BH⁵⁺ at a bond length of 2.5, lowest δ state: a short moment bootstrap, with its complete proof

An electron moves around two fixed nuclei on the z axis: A, of charge 5, at z = −1.25, and B, of charge 1, at z = 1.25. The boron nucleus is A, not B. The electron's distances are a from A and b from B. E is the lowest level with angular momentum 2 about the z axis. In atomic units, without the constant Coulomb energy between A and B,
  H = −∇²/2 + V, with V = −5/a − 1/b.
A large variational calculation gives a computed E, which guides the searches but is not used in the proofs. The task is to bound E from both sides without a basis set, by a proof that can be checked by hand.

Use the prolate spheroidal coordinates λ = 2(a + b)/5 and μ = 2(a − b)/5, and let p = λ² − μ², so that λ ≥ 1, −1 ≤ μ ≤ 1 and V = 16μ/(5p) − 24λ/(5p). The lowest state is unique and has no nodes beyond those that its symmetry forces, so it is χ times a function of λ and μ, where χ = (x + iy)². As ∇²χ = 0, ∇²(χf) = χΔf, where Δf = ∇²f + 2∇χ·∇f/χ. Then
  |∇λ|² = 16(λ² − 1)/(25p), |∇μ|² = 16(1 − μ²)/(25p), ∇λ·∇μ = 0, Δλ = 96λ/(25p), Δμ = −96μ/(25p).

Let ψ be the lowest state, ⟨X⟩ the mean of X with weight |ψ|², and g = ∇ ln(ψ/χ). For any function f, ⟨f(H − E)⟩ = 0, which after integrating by parts reads
  ⟨f|g|²/2 + f(V − E) − Δf/4⟩ = 0.
For any vector field Y, integrating by parts gives
  ⟨Y·g + div Y/2⟩ = 0,
where div includes the weight |χ|², so that div(h∇v) = ∇h·∇v + hΔv. Here Y and ∇f must stay bounded near the charges, have no jumps, and grow at most like a power, so that no boundary term is left. The bootstrap keeps a few of these identities, forgets that they come from a wave function, and allows any probability distribution of the configuration and of g that satisfies them. The bound is the lowest energy of any allowed distribution. An identity that this distribution already satisfies can't improve it alone. One that it violates may not either, if other distributions tie with it. To prove a bound, add the identities with multipliers, so that f and Y become sums. Completing the square in g gives
  ⟨f(V − E) − Δf/4 + div Y/2 − |Y|²/(2f)⟩ ≤ 0, provided that f ≥ 0.
So if the function in these brackets is nowhere negative with E₀ in place of E, then (E − E₀)⟨f⟩ ≥ 0, and E ≥ E₀. “Proved” means that this was verified rigorously for all configurations by Bernstein subdivision. Proved bounds are rounded outwards, the window comes from the printed bounds, and its percentage is rounded up. Limits are for ε → 0⁺, and a vanishing probability can still add to a mean that is large there. The distributions are rounded, so they meet even the kept identities only to within about 3% of their terms.

Each round scans a list of 18 simple identities for single additions, taking each f with its matching Y. It also looks for groups, by adding all the identities up to some degree and, if they gain, dropping the least useful in turn. It sets aside additions that gain too little, are numerically doubtful, or would bring more than 6 new identities or 9 in all. Of the rest it keeps the one with the largest estimate of ln(old gap/new gap)/(n + 1), even if another has a better bound. Here n is the number of identities added, and the gap is to the computed E. Any other additions shown are picked afterwards, and only if their bounds are worse and don't nearly tie. The tests on the distributions also come afterwards, and play no part in the choice.

Start with (1) and (2):
  (1) f = 1: ⟨|g|²⟩/2 + 16⟨μ/p⟩/5 − 24⟨λ/p⟩/5 − E = 0.
  (2) Y = ∇λ: ⟨∇λ·g⟩ + 48⟨λ/p⟩/25 = 0.
With f = 1 and Y = 4.17∇λ, E ≥ −5.6 is proved.
The allowed distribution with the lowest energy is about this one (computed), which no wave function has:
  probability 1 at λ = 1/ε + 1, μ = 0 (far away, in the midplane), with g = −4.17∇λ
  probability 2.8ε at λ = 1, μ = ε − 1 (at A), with g = −4.17∇λ

Round 1. Some of the candidate identities, tested on this distribution with E = −5.6:
  (3) Y = ∇μ: ⟨∇μ·g⟩ − 48⟨μ/p⟩/25 = 0.
    Here the left side is 0 + 2.69 ≈ 2.69.
  (4) Y = μ∇λ: ⟨μ∇λ·g⟩ + 48⟨λμ/p⟩/25 = 0.
    Here the left side is 0 − 2.69 ≈ −2.69.
  (5) Y = μ∇μ: ⟨μ∇μ·g⟩ + 8⟨1/p⟩/25 − 56⟨μ²/p⟩/25 = 0.
    Here the left side is 0 + 0.45 − 3.14 ≈ −2.69.
Adding identities to those kept so far would give (computed):
  (3): E ≥ −2.00
  (4): no gain (meaning under about 1% of what is left to gain)
  (5): E ≥ −1.96
  (3) and (5): E ≥ −1.75
Keep (3) and (5). With f = 1 and Y = 2.25∇λ + (1.71 − 0.35μ)∇μ, E ≥ −1.747 is proved.
The allowed distribution with the lowest energy is about this one (computed), which no wave function has:
  probability 0.941 at λ = 1.87, μ = −0.53 (1.7 from A), with g = −2.25∇λ − 1.9∇μ
  probability 0.059 at λ = 1.9, μ = 1 (on the axis, 1.1 from B), with g = −2.25∇λ − 1.36∇μ

Round 2. Some of the candidate identities, tested on this distribution with E = −1.747:
  (6) Y = λ∇μ: ⟨λ∇μ·g⟩ − 48⟨λμ/p⟩/25 = 0.
    Here the left side is −0.478 + 0.474 ≈ −0.004.
  (7) Y = μ²∇μ: ⟨μ²∇μ·g⟩ + 16⟨μ/p⟩/25 − 64⟨μ³/p⟩/25 = 0.
    Here the left side is −0.0719 − 0.0848 + 0.0536 ≈ −0.1031.
  (8) f = λ: ⟨λ|g|²⟩/2 − 24⟨λ/p⟩/25 − 24⟨λ²/p⟩/5 + 16⟨λμ/p⟩/5 − E⟨λ⟩ = 0.
    Here the left side is 2.85 − 0.57 − 5.30 − 0.79 + 3.27 ≈ −0.54.
  (9) Y = λ∇λ: ⟨λ∇λ·g⟩ + 56⟨λ²/p⟩/25 − 8⟨1/p⟩/25 = 0.
    Here the left side is −2.13 + 2.47 − 0.10 ≈ 0.24.
Adding identities to those kept so far would give (computed):
  (6): no gain
  (7): E ≥ −1.7357
  (8) and (9): E ≥ −1.7461
Keep (7). The optimum is near f = 1 and Y = 2.24∇λ + (1.78 − 0.317μ − 0.109μ²)∇μ.
The search goes on, and adds identities in one more round. A short proof is then sought for each round in turn, from the last back, and this is the latest round that gives one. The best bound proved along the way, by Bernstein subdivision, is E ≥ −1.7265, with f = 1 + 0.004λ² − 0.151μ² and Y = (2.1461 + 0.07λ − 0.36μ²)∇λ + (1.8131 − 0.443μ − 0.395μ²)∇μ.

For a short proof, settle for E₀ = −1.737. Try larger and larger scales for the multipliers, rounding them to whole numbers one at a time and optimizing the rest again. The shortest proof found has f = 70 and Y = 157∇λ + (124 − 23μ − 8μ²)∇μ. Then
  Δf = 0
  div Y = −16(23 − 942λ + 760μ − 161μ² − 64μ³)/(25p)
  |Y|² = 394384(λ² − 1)/(25p) + 16(1 − μ²)(124 − 23μ − 8μ²)²/(25p)
  U = f(V − E₀) − Δf/4 + div Y/2 = 0.01(12159p − 32(23 + 108λ + 60μ − 161μ² − 64μ³))/p
No term of f is negative, so it remains to show that 2fU ≥ |Y|². Multiply by D = 50(λ² − μ²), which is positive:
  2DU = −736 − 3456λ − 1920μ + 12159λ² − 7007μ² + 2048μ³
  D|Y|² = −296736 − 182528μ + 788768λ² − 538592μ² + 194304μ³ + 48608μ⁴ − 11776μ⁵ − 2048μ⁶
  N = D(2fU − |Y|²) = 245216 − 241920λ + 48128μ + 62362λ² + 48102μ² − 50944μ³ − 48608μ⁴ + 11776μ⁵ + 2048μ⁶
N/(Df²) is lowest near λ = 2, μ = −0.39, so try simple squares, including some that are small there, along with factors that can't be negative in any configuration, and choose among them by linear programming:
  N = 340(21 − 11λ)² + 2250(1 − μ²)(2 + 5μ)² + 21210(2 − λ)² + 1274(1 + 3μ)²(1 − μ)(1 − μ²)/3 + 2(1 + μ)(1507 + 2μ² + 11931μ⁴)/3 + 20/3 + 12λ² + 4μ²/3 + 962μ⁴ + 2048μ⁶
In the final forms, every term is a product of squares and of factors that are nonnegative in the allowed ranges, so N ≥ 0 everywhere, and E ≥ −1.737.

For an upper bound, try ψ = χP exp(−S), with S = αλ and P a polynomial. With the parameters optimized (computed), a constant polynomial gives −1.4754. Add up to three more terms, one at a time, for as long as each closes at least 5% of the gap to the computed E and leaves the working short.
For the first of them, 10 candidates are tried. The best, and a few of those that do clearly worse, would give:
  λμ: −1.6386
  μ: −1.6579
  λ: −1.4757
  μ³: −1.5679
  λμ²: −1.4789
Keep μ.
The other nine are tried for the next term, and are listed in the same way:
  λμ²: −1.7087
  λ: −1.6579
  μ²: −1.7144
  λ²μ²: −1.6941
Keep μ².
The other eight are tried for the next term, and are listed in the same way:
  λμ: −1.7144
  λ³: −1.7144
  λ²: −1.7144
  λ²μ²: −1.7144
  μ³: −1.7239
Keep μ³.

Take S = 20λ/9 and P = 6 − 11μ + 13μ² − 8μ³. By the variational principle E ≤ ⟨WP² + |∇P|²/2⟩/⟨P²⟩, where ⟨X⟩ is now the mean of X with weight |χ|² exp(−2S). Here
  W = V + ΔS/2 − |∇S|²/2 = 8(80 − 27λ + 162μ − 80λ²)/(405p)
  P² = 36 − 132μ + 277μ² − 382μ³ + 345μ⁴ − 208μ⁵ + 64μ⁶
  |∇P|²/2 = 8(121 − 572μ + 1083μ² − 676μ³ − 628μ⁴ + 1248μ⁵ − 576μ⁶)/(25p)
The volume element times |χ|² is proportional to (1 − μ²)²(λ² − 1)²(λ² − μ²), with μ from −1 to 1 and λ from 1 to ∞. Every integrand is then a polynomial times exp(−kλ), and the integrals Aₙ of λⁿ exp(−kλ) obey Aₙ = A₀ + nAₙ₋₁/k.
With the exact means, ⟨P²⟩ ≈ 89.3604 and ⟨WP² + |∇P|²/2⟩ ≈ −154.041, which proves E ≤ −1.7238.

Together, −1.737 ≤ E ≤ −1.7238, a window of 0.0132. The continuum for this symmetry starts at 0, so the state is bound, and the window is at most 0.77% of its binding energy.